Ising model on the fcc lattice, with J₁, J₃ and J₅

The infinite fcc lattice consists of the integer points (x, y, z) with x + y + z even, with metric R² = x² + y² + z². Each site has a spin σ = ±1, and H = Σ J σᵢσⱼ, counting each pair once, with couplings labelled by symmetry class.

class | R² | example | pairs per site
1 | 2 | (0,0,0) to (1,1,0) | 6
3 | 6 | (0,0,0) to (2,1,1) | 12
5 | 10 | (0,0,0) to (3,1,0) | 12

Bound the ground-state energy per site, E₀, for (J₁, J₃, J₅) = (−5, 2, 2), (−5, 2, −1), (4, −1, −1), (5, −2, −1), (8, 1, −1), (4, −1, −2), (3, 2, −1) and (5, 1, −4).

With spatial averages C = ⟨σᵢσⱼ⟩, the energy per site is E = 6J₁C₁ + 12J₃C₃ + 12J₅C₅. An inequality that holds in every state of a small cluster can be averaged over all the cluster's symmetry images. That makes it a linear constraint on these moments in any configuration, periodic or not. Below, a, b, c, … are the values on a cluster's sites, in order, and brackets give the classes of their pairs. Each step adds a constraint that the last optimum violates, and minimizes E again. The steps were picked from a wider search, with the final certificate known.

For (−5, 2, 2), E = −30C₁ + 24C₃ + 24C₅. Term by term, E ≥ −78 at the moments (C₁, C₃, C₅) = (1, −1, −1).
On the triangle a (0,0,0), b (1,1,0), c (−1,0,1) [ab, ac in class 1; bc in 3], ⟨(b+c−a)²⟩ = 3 − 4C₁ + 2C₃ ≥ 1, as the sum is odd, so L₁ = 1 − 2C₁ + C₃ ≥ 0. It was −2 at the last optimum; now linear programming gives E ≥ −48 at (0, −1, −1).
On the triangle a (0,0,0), b (3,1,0), c (1,2,1) [ac, bc in 3; ab in 5], (a+b+c)² ≥ 1 gives L₂ = 1 + 2C₃ + C₅ ≥ 0. It was −2; now E ≥ −39 at (1/2, 0, −1).
On (0,0,0), (3,1,0), (1,0,1) [ac in 1; bc in 3; ab in 5], (a+b−c)² ≥ 1 gives L₃ = 1 − C₁ − C₃ + C₅ ≥ 0. It was −1/2; now E ≥ −234/7 at (3/7, −1/7, −5/7).
On a (0,0,0), b (−1,1,0), c (2,0,0), d (1,3,0) [ab in 1; bc, cd, da in 5], one of a = b, b ≠ c, c ≠ d, d ≠ a must fail. Their failure rates obey (1 − C₁)/2 + 3(1 + C₅)/2 ≥ 1, or L₄ = 2 − C₁ + 3C₅ ≥ 0. It was −4/7; now E ≥ −30 at (5/13, −3/13, −7/13).
On a (0,1,−1), b (1,−1,0), c (−2,0,0), d (0,0,0), e (0,1,1) [ad, bd, de in 1; ae, cd in a further class 2, with R² = 4; ab, ac, be, ce in 3; bc in 5], ⟨(a+b+c−d+e)²⟩ = 5 − 6C₁ + 8C₃ + 2C₅ ≥ 1, so L₅ = 2 − 3C₁ + 4C₃ + C₅ ≥ 0. It was −8/13; now E ≥ −27 at (1/2, 0, −1/2).
The certificate is E + 27 = (9/2)L₃ + (33/8)L₄ + (57/8)L₅, in which no term is negative. From above, a search of periodic cells suggests σ = −1 only where x + y − z ≡ 0, 2 mod 8 (4-site cell). Per cell 6 of 24, 24 of 48 and 36 of 48 pairs are antiparallel, which matches the optimum, so E₀ = −27.
Relative to the ordering energy (a uniformly random configuration’s energy minus this one’s), 27, the gap went 189%, 78%, 44%, 24%, 11%, 0, and dropping one constraint reopens it to 11% (L₄) or 11% (L₅). Dropping just L₃ costs nothing. For general couplings the multipliers are (−9J₁ − 12J₃ − 6J₅)/2 on L₃, (15J₁ + 12J₃ + 42J₅)/8 on L₄ and (12J₃ − 9J₁ − 6J₅)/8 on L₅. Varying J₃ alone, the proof holds for −3/4 ≤ J₃ ≤ 11/4.

For (−5, 2, −1), E = −30C₁ + 24C₃ − 12C₅. With L₁ to L₅, E ≥ −162/5 at (1/5, −3/5, 1).
On the sites of L₃, (b+c−a)² ≥ 1 gives L₆ = 1 − C₁ + C₃ − C₅ ≥ 0. It was −4/5; now E ≥ −22 at (1/3, −1/3, 1/3).
The certificate is E + 22 = 7L₁ + L₅ + 13L₆. Take σ = −1 only where z ≡ 0, 1 mod 4 (4-site cell). Per cell 8 of 24, 32 of 48 and 16 of 48 pairs are antiparallel, which matches the optimum, so E₀ = −22.
Relative to the ordering energy, 22, the gap went 47%, 0, and dropping one constraint reopens it to 25% (L₁), 3.6% (L₅) or 47% (L₆). The simpler choice of σ = +1 only where z ≡ 0 mod 3 (3-site cell) has moments (1/9, −1/3, 5/9), so the certificate's nonzero terms are L₁ = 4/9 and L₅ = 8/9, and it lies 7·(4/9) + 8/9 = 4 above the lower bound.

For (4, −1, −1), E = 24C₁ − 12C₃ − 12C₅. With L₁ to L₆, E ≥ −48 at (−1, 1, 1).
On (0,0,0), (1,1,0), (1,0,1) [all pairs in class 1], (a+b+c)² ≥ 1 gives L₇ = 1 + 3C₁ ≥ 0. It was −2; now E ≥ −32 at (−1/3, 1, 1).
On (2,0,0), (1,1,0), (0,−1,1) [ab in 1; ac, bc in 3], (a+b−c)² ≥ 1 gives L₈ = 1 + C₁ − 2C₃ ≥ 0. It was −4/3; now E ≥ −24 at (−1/3, 1/3, 1).
On (0,0,0), (3,1,0), (0,1,1) [ac in 1; ab, bc in 5], (a−b+c)² ≥ 1 gives L₉ = 1 + C₁ − 2C₅ ≥ 0. It was −4/3; now E ≥ −16 at (−1/3, 1/3, 1/3).
On a (0,1,−1), b (0,0,0), c (2,0,0), d (3,1,0), e (0,1,1) [ab, be, cd in 1; ae, bc in 2; ac, ce in 3; ad, bd, de in 5], ⟨(a+b−c−d+e)²⟩ = 5 + 6C₁ − 4C₃ − 6C₅ ≥ 1, so L₁₀ = 2 + 3C₁ − 2C₃ − 3C₅ ≥ 0. It was −2/3; now E ≥ −40/3 at (−1/3, 1/3, 1/9).
On a (0,1,−1), b (−2,0,0), c (0,0,0), d (1,1,0), e (0,1,1) [ac, ad, cd, ce, de in 1; ae, bc in 2; ab, be in 3; bd in 5], ⟨(a−b+c+d+e)²⟩ = 5 + 10C₁ − 4C₃ − 2C₅ ≥ 1, so L₁₁ = 2 + 5C₁ − 2C₃ − C₅ ≥ 0. It was −4/9; now E ≥ −12 at (−1/3, 0, 1/3).
On a (1,0,−1), b (0,1,−1), c (0,0,0), d (1,1,0), e (3,1,0), f (2,2,0), g (1,3,0), k (1,0,1), l (0,1,1), add these lines, whose means follow the arrows:
  ab + ac + ad + bc + bd + cd + ck + cl + dk + dl + ef + fg + kl − df → 12C₁
  al + bk − (ae + af + bf + bg + ek + fk + fl + gl) → −6C₃
  −(ag + be + ce + cg + el + gk) → −6C₅
  ak + bl − (de + dg) → 0, in class 2
  eg − cf → 0, in a further class 4, with R² = 8
Over 2⁹ states the least sum is −4, so L₁₂ = 2 + 6C₁ − 3C₃ − 3C₅ ≥ 0. It was −1; now E ≥ −8 at (−1/3, 1/3, −1/3).
The certificate is E + 8 = 4L₁₂. Take σ = +1 only where x − z ≡ 0 mod 3 (3-site cell). Per cell 10 of 18, 12 of 36 and 16 of 36 pairs are antiparallel, and the moments are (−1/9, 1/3, 1/9), so E₀ = −8.
Relative to the ordering energy, 8, the gap went 500%, 300%, 200%, 100%, 67%, 50%, 0, and dropping one constraint reopens it to 50% (L₁₂). The simpler choice of σ = +1 everywhere has moments (1, 1, 1), so the certificate's nonzero term is L₁₂ = 2, and it lies 4·2 = 8 above the lower bound.

For (5, −2, −1), E = 30C₁ − 24C₃ − 12C₅. With L₁ to L₁₂, E ≥ −14 at (−1/3, 1/3, −1/3).
The certificate is E + 14 = 6L₈ + 4L₁₂. Take σ = −1 only where 2x + z ≡ 0, 1 mod 4 (4-site cell, chalcopyrite-like order). Per cell 16 of 24, 16 of 48 and 32 of 48 pairs are antiparallel, which matches the optimum, so E₀ = −14.
Relative to the ordering energy, 14, dropping one constraint reopens the gap to 29% (L₈) or 29% (L₁₂). For general couplings the multipliers are 2J₁ + 2J₃ + 6J₅ on L₇, 6J₅ − 6J₃ on L₈ and −4J₅ on L₁₂. Varying J₅ alone, the proof holds for −1 ≤ J₅ ≤ 0.

For (8, 1, −1), E = 48C₁ + 12C₃ − 12C₅. With L₁ to L₁₂, E ≥ −28 at (−1/3, −2/3, 1/3).
On (1,2,−1), (0,0,0), (2,1,1) [all pairs in class 3], (a+b+c)² ≥ 1 gives L₁₃ = 1 + 3C₃ ≥ 0. It was −1; now E ≥ −24 at (−1/3, −1/3, 1/3).
On a (0,0,0), b (2,0,0), c (1,1,0), d (1,3,0), e (1,0,1) [ac, ae, bc, be, ce in 1; ab, cd in 2; ad, bd, de in 5], ⟨(a+b+c−d+e)²⟩ = 5 + 10C₁ − 6C₅ ≥ 1, so L₁₄ = 2 + 5C₁ − 3C₅ ≥ 0. It was −2/3; now E ≥ −64/3 at (−1/3, −1/3, 1/9).
On a (1,0,−1), b (1,−1,0), c (2,0,0), d (−1,1,0), e (0,2,0), f (−1,0,1), g (0,1,1), k (1,2,1), l (0,0,2), m (1,1,2) [ab, ac, bc, de, df, dg, eg, ek, fg, fl, gk, gl, gm, km, lm in 1; ad, ae, ag, bf, bg, bl, cg, ck, cm, dk, dl, ef, em, fm, kl in 3; af, ak, bd, bm, ce, cl, dm, el, fk in 4; al, am, be, bk, cd, cf in 5], ⟨(2d+2e+2f+2g+2k+2l+2m−a−b−c)²⟩ = 31 + 102C₁ + 12C₃ − 24C₅ ≥ 1, so L₁₅ = 5 + 17C₁ + 2C₃ − 4C₅ ≥ 0. It was −16/9; now E ≥ −512/31 at (−5/31, −1/3, 37/93).
On a (1,0,−1), b (0,1,−1), c (1,−1,0), d (0,0,0), e (2,0,0), f (−1,1,0), g (0,2,0), k (0,−1,1), l (−1,0,1), m (0,0,2), add:
  2(ab + ck + fl) + ac + ad + ae + bd + bf + bg + cd + ce + df + dk + dl + fg + kl + km + lm → 21C₁
  af + ag + ak + bc + be + bl + cl + cm + ek + fk + fm + gl → 12C₃
  −(am + bm + cg + ef + el + gk) → −6C₅
  al + bk + cf − (eg + em + gm) → 0, in class 4
Over 2¹⁰ states the least sum is −9, so L₁₆ = 3 + 7C₁ + 4C₃ − 2C₅ ≥ 0. It was −8/31; now E ≥ −16 at (−1/3, −1/3, −1/3).
The certificate is E + 16 = 2L₁₅ + 2L₁₆. Take σ = −1 only where y ≡ 0 mod 2 (2-site cell, L1₀ order). Per cell 8 of 12, 16 of 24 and 16 of 24 pairs are antiparallel, which matches the optimum, so E₀ = −16.
Relative to the ordering energy, 16, the gap went 75%, 50%, 33%, 3.2%, 0, and dropping one constraint reopens it to 17% (L₁₅) or 3.2% (L₁₆). For general couplings the multipliers are 4J₁ + 4J₃ + 36J₅ on L₁₃, 2J₁ + 14J₅ on L₁₅ and −4J₁ − 34J₅ on L₁₆. Varying J₅ alone, the proof holds for −1 ≤ J₅ ≤ −16/17.

For (4, −1, −2), E = 24C₁ − 12C₃ − 24C₅. With L₁ to L₁₆, E ≥ −44/3 at (1/9, 1/3, 5/9).
On a cluster of 18 sites, optimized weights (not listed), checked on all 2¹⁸ states, give L₁₇ = 28 + 60C₁ − 31C₃ − 57C₅ ≥ 0. It was −22/3; now E ≥ −12 at (1, 1, 1).
The certificate is E + 12 = (3/16)L₈ + (21/16)L₉ + (3/8)L₁₇. Take σ = +1 everywhere. Per cell 0 of 6, 0 of 12 and 0 of 12 pairs are antiparallel, which matches the optimum, so E₀ = −12.
Relative to the ordering energy, 12, the gap went 22%, 0, and dropping one constraint reopens it to 1.1% (L₉) or 22% (L₁₇). Dropping just L₈ costs nothing. As C₃ = 1 − (63/64)L₈ − (57/64)L₉ + (1/32)L₁₇, and C₃ ≤ 1 always, any configuration within ε of E₀ has 1 − (21/4)ε ≤ C₃ ≤ 1.

For (3, 2, −1), E = 18C₁ + 24C₃ − 12C₅. With L₁ to L₁₇, E ≥ −46/3 at (−1/9, −1/3, 4/9).
On a (1,0,−1), b (0,0,0), c (2,0,0), d (1,1,0), e (1,3,0), f (1,0,1) [ab, ac, ad, bd, bf, cd, cf, df in 1; af, bc, de in 2; ae, be, ce, ef in 5], ⟨(a+b+c+d−2e+f)²⟩ = 9 + 16C₁ − 16C₅ ≥ 1, so L₁₈ = 1 + 2C₁ − 2C₅ ≥ 0. It was −1/9; now E ≥ −74/5 at (−2/15, −1/3, 11/30).
On a cluster of 18 sites, optimized weights (not listed), checked on all 2¹⁸ states, give L₁₉ = 23 + 55C₁ + 14C₃ − 32C₅ ≥ 0. It was −11/15; now E ≥ −336/23 at (−7/69, −1/3, 55/138).
The certificate is E + 336/23 = (156/23)L₁₃ + (42/23)L₁₈ + (6/23)L₁₉. Take σ = −1 only at (1,0,−3), (0,1,−3), (0,0,−2), (2,0,−2), (0,2,−2), (0,0,0), (2,0,0), (1,1,0), (0,2,0), (2,1,1), (1,2,1), (1,0,3), (0,1,3), (2,1,3), (1,2,3), (0,0,6), with periods (2,2,0), (−1,3,0), (1,1,8) (32-site cell). Per cell 108 of 192, 256 of 384 and 136 of 384 pairs are antiparallel, and the moments are (−1/8, −1/3, 7/24), so −336/23 ≤ E₀ ≤ −55/4. The gap, (42/23)·(1/6) + (6/23)·(17/8) = 79/92, comes from L₁₈ = 1/6 and L₁₉ = 17/8. The search did not close it.
Relative to the ordering energy, 55/4, the gap went 12%, 7.6%, 6.2%, and dropping one constraint widens it to 34% (L₁₃), 7.0% (L₁₈) or 7.6% (L₁₉). The simpler choice of σ = −1 only where 3x + 9y − z ≡ 0, 2, 6, 8, 14, 20 mod 24 (12-site cell) has moments (−1/18, −1/3, 7/18), so the certificate's nonzero terms are L₁₈ = 1/9 and L₁₉ = 17/6, and it lies (42/23)·(1/9) + (6/23)·(17/6) = 65/69 above the lower bound.

For (5, 1, −4), E = 30C₁ + 12C₃ − 48C₅. With L₁ to L₁₉, E ≥ −28 at (0, −1/3, 1/2).
On a cluster of 19 sites, optimized weights (not listed), checked on all 2¹⁹ states, give L₂₀ = 6 + 7C₁ + 2C₃ − 11C₅ ≥ 0. It was −1/6; now E ≥ −82/3 at (1/9, −1/3, 5/9).
The certificate is E + 82/3 = 2L₉ + (4/3)L₁₃ + 4L₂₀. Take σ = +1 only where z ≡ 0 mod 3 (3-site cell). Per cell 8 of 18, 24 of 36 and 8 of 36 pairs are antiparallel, which matches the optimum, so E₀ = −82/3.
Relative to the ordering energy, 82/3, the gap went 2.4%, 0, and dropping one constraint reopens it to 2.3% (L₁₃) or 2.4% (L₂₀). Dropping just L₉ costs nothing. As C₅ = 5/9 − (7/3)L₉ − (2/9)L₁₃ + (1/3)L₂₀, any configuration within ε of E₀ has 5/9 − (7/6)ε ≤ C₅ ≤ 5/9 + (1/12)ε.

The searches whose results were kept took 5 s.